Moments of a positive wave function for a quadratic-plus-sextic potential in four dimensions

(a) A particle in four dimensions has H = −∇² + V with V = r⁶/4 − 4r² (ħ²/2m = 1). E₀ is its lowest energy. Enclose E₀ by the method of Handy and Bessis, with no trial state.
(b) As in (a), with V = r⁶ − 4r².
(c) As in (a), with V = 4r⁶ − 4r².

Bounds are rounded outwards (lower ones down, upper ones up). Gaps and percentages come from the rounded numbers as printed.

(a) The ground state has no node, so work among radial states. Here ∇²ψ = ψ″ + 3ψ′/r, with weight r³.

The lowest eigenfunction ψ is positive, so μₙ = (r²ⁿ e^(−r⁴/8), ψ) are moments of a positive measure; set μ₀ = 1. Moving H onto the test function gives Eμₙ = (H(r²ⁿ e^(−r⁴/8)), ψ), which fixes each next moment.

Eμ₀ = −μ₁ gives μ₁ = −E. Now μ₁ ≥ 0, that is E ≤ 0.

Eμ₁ = μ₂ − 8μ₀ gives μ₂ = 8 − E². By Cauchy–Schwarz, μ₀μ₂ − μ₁² ≥ 0, that is 4 − E² ≥ 0. Its real zeros are near −2.0000 and 2.00. It is negative for E ≤ −2.01, so E₀ > −2.01.

Eμ₂ = 3μ₃ − 24μ₁ gives μ₃ = (−E³ − 16E)/3. By Cauchy–Schwarz, μ₁μ₃ − μ₂² ≥ 0, that is −E⁴ + 32E² − 96 ≥ 0. Its real zeros are near −5.35, −1.83054, 1.83 and 5.35. It is negative on [−1.83, 0], so E₀ < −1.83.

Eμ₃ = 5μ₄ − 48μ₂ gives μ₄ = (−E⁴ − 160E² + 1152)/15. By Cauchy–Schwarz, μ₂μ₄ − μ₃² ≥ 0, that is −E⁶ + 148E⁴ − 4288E² + 13824 ≥ 0. Its real zeros are near −10.5, −5.84, −1.91822, 1.92, 5.84 and 10.5. It is negative on [−2.01, −1.919], so E₀ > −1.919.

So −1.919 ≤ E₀ ≤ −1.830, a gap of 2.1% of the zero-point energy (4.27). Numerically (uncertified) E₀ ≈ −1.8840. On the same scale the lower bounds −2.010 and −1.919 miss it by 3.0% and 0.82%, and the upper bounds 0.000 and −1.830 by 44% and 1.3%.

(b) The lowest eigenfunction ψ is positive, so μₙ = (r²ⁿ e^(−r⁴/4), ψ) are moments of a positive measure; set μ₀ = 1. Moving H onto the test function gives Eμₙ = (H(r²ⁿ e^(−r⁴/4)), ψ), which fixes each next moment.

Eμ₀ = 2μ₁ gives μ₁ = E/2. Now μ₁ ≥ 0, that is E ≥ 0.

Eμ₁ = 6μ₂ − 8μ₀ gives μ₂ = (E² + 16)/12. By Cauchy–Schwarz, μ₀μ₂ − μ₁² ≥ 0, that is 8 − E² ≥ 0. Its real zeros are near −2.83 and 2.8284. It is negative for E ≥ 2.83, so E₀ < 2.83.

Eμ₂ = 10μ₃ − 24μ₁ gives μ₃ = (E³ + 160E)/120. By Cauchy–Schwarz, μ₁μ₃ − μ₂² ≥ 0, that is −E⁴ + 160E² − 640 ≥ 0. Its real zeros are near −12.5, −2.03, 2.0262 and 12.5. It is negative on [0, 2.02], so E₀ > 2.02.

So 2.02 ≤ E₀ ≤ 2.83, a gap of 15% of the zero-point energy (5.44). Numerically (uncertified) E₀ ≈ 2.359. On the same scale the lower bounds 0.00 and 2.02 miss it by 43% and 6.2%, and the upper by 8.7%.

(c) The lowest eigenfunction ψ is positive, so μₙ = (r²ⁿ e^(−r⁴/2), ψ) are moments of a positive measure; set μ₀ = 1. Moving H onto the test function gives Eμₙ = (H(r²ⁿ e^(−r⁴/2)), ψ), which fixes each next moment.

Eμ₀ = 8μ₁ gives μ₁ = E/8. Now μ₁ ≥ 0, that is E ≥ 0.

Eμ₁ = 16μ₂ − 8μ₀ gives μ₂ = (E² + 64)/128. By Cauchy–Schwarz, μ₀μ₂ − μ₁² ≥ 0, that is 64 − E² ≥ 0. Its real zeros are near −8.00 and 8.000. It is negative for E ≥ 8.1, so E₀ < 8.1.

Eμ₂ = 24μ₃ − 24μ₁ gives μ₃ = (E³ + 448E)/3072. By Cauchy–Schwarz, μ₁μ₃ − μ₂² ≥ 0, that is −E⁴ + 512E² − 12288 ≥ 0. Its real zeros are near −22.1, −5.02, 5.024 and 22.1. It is negative on [0, 5], so E₀ > 5.

So 5.00 ≤ E₀ ≤ 8.10, a gap of 40% of the zero-point energy (7.83). Numerically (uncertified) E₀ ≈ 6.286. On the same scale the lower bounds 0.00 and 5.00 miss it by 80% and 16%, and the upper by 23%.